Quantum Max Cut on a graph with 6 vertices and 8 edges

On 6 qubits, hᵢⱼ = (1 − SWAPᵢⱼ)/2 projects on a singlet. Bound the top eigenvalue λ of Σ hᵢⱼ over the 8 edges 1–2, 1–5, 2–3, 3–4, 3–5, 3–6, 4–5, 5–6.

Bounds are rounded outwards (lower ones down, upper ones up). Percentages come from the printed bounds, and the share of λ that the matching achieves is rounded down.

Any state's score bounds λ from below. A maximum cut, {1,3,4,6} | {2,5}, misses 3–4, 3–6, and scores 6/2 as a product state. Singlets on the matching 1–2, 3–6, 4–5 leave 1/4 on the other edges, and score 3 + 5/4 = 4.25.

From above, a star of d edges has Σh ≤ (d+1)/2, so the positive parts of 2⟨h⟩ − 1 form a fractional matching. Its dual, yᵢ + yⱼ ≥ 1 with y = 1 on {1,3,5} (0 elsewhere), gives λ ≤ (8 + 3)/2 = 5.5.

Squares of Hermitian operators are nonnegative, and expand by h² = h and {hᵢⱼ, hᵢₖ} = (hᵢⱼ + hᵢₖ − hⱼₖ)/2. Images are under the 4 symmetries generated by (4 6) and (1 2)(3 5).
  (3 − 2(h₁₂ + h₁₅))² = 9 − 6(h₁₂ + h₁₅) − 2h₂₅, weight 1, 2 images
  (2 − (h₁₅ + h₄₅ + h₅₆))² = 4 − 2(h₁₅ + h₄₅ + h₅₆) − 0.5(h₁₄ + h₁₆ + h₄₆), weight 3, 2 images
  (3 − 2(h₃₄ + h₃₅ + h₄₅))² = 9 − 6(h₃₄ + h₃₅ + h₄₅), weight 1, 2 images
The weighted sum is ≥ 0, with constant 2×9 + 2×3×4 + 2×9 = 60. Dropping non-edges, each coefficient of −h should reach 12:
  1–2: 2×6 = 12
  1–5, 2–3: 6 + 3×2 = 12
  3–4, 3–6, 4–5, 5–6: 3×2 + 6 = 12
  3–5: 2×6 = 12
So λ ≤ 60/12 = 5.

Diagonalization certifies 4.61803 ≤ λ ≤ 4.61804. Measured from the lower end, the stars are 19% off and these squares 8.3%. At level k of a hierarchy, a semidefinite program finds the best sum of squares of degree-k polynomials in Paulis or swaps:
  Pauli level 1 (7 moments): λ ≤ 6.0726, 31% off
  swap level 1 (24 moments): λ ≤ 4.6368, 0.41% off
  Pauli level 2 (24 moments): λ ≤ 4.61804, <0.001% off
  swap level 2 (31 moments): λ ≤ 4.61804, <0.001% off

Uncertified ⟨h⟩ at swap level 1 (in brackets, the top eigenstate), for one edge of each symmetry class: 0.85 (0.95) on 1–2, 0.49 (0.36) on 1–5, 0.67 (0.72) on 3–4, 0.13 (0.05) on 3–5. The relaxation puts 4.033 on the 10 pairs within {1…5}, where a total spin ≥ 1/2 allows (5 − 1)(5 + 3)/8 = 4. That constraint with its symmetry images gives 4.6208, closing 85% of the gap.

Total spin 3 scores 0. For each lower total spin S, the top eigenvalue, and its bound from swap level 1 with ⟨hS²⟩ = S(S+1)⟨h⟩ imposed:
  S = 2, irrep [5,1], dimension 6 − 1 = 5: x/2 ≈ 2.707, where x² − 8x + 14 = 0; bound 2.708
  S = 1, irrep [4,2], dimension 15 − 6 = 9: x/2 ≈ 4.296, where x⁴ − 22x³ + 170x² − 536x + 560 = 0; bound 4.310
  S = 0, irrep [3,3], dimension 20 − 15 = 5: x/2 ≈ 4.618, where x² − 14x + 44 = 0; bound 4.619
Only S = 0 has a bound reaching λ.

By the printed squares alone, the matching achieves 4.25/5 ≥ 85.0% of λ.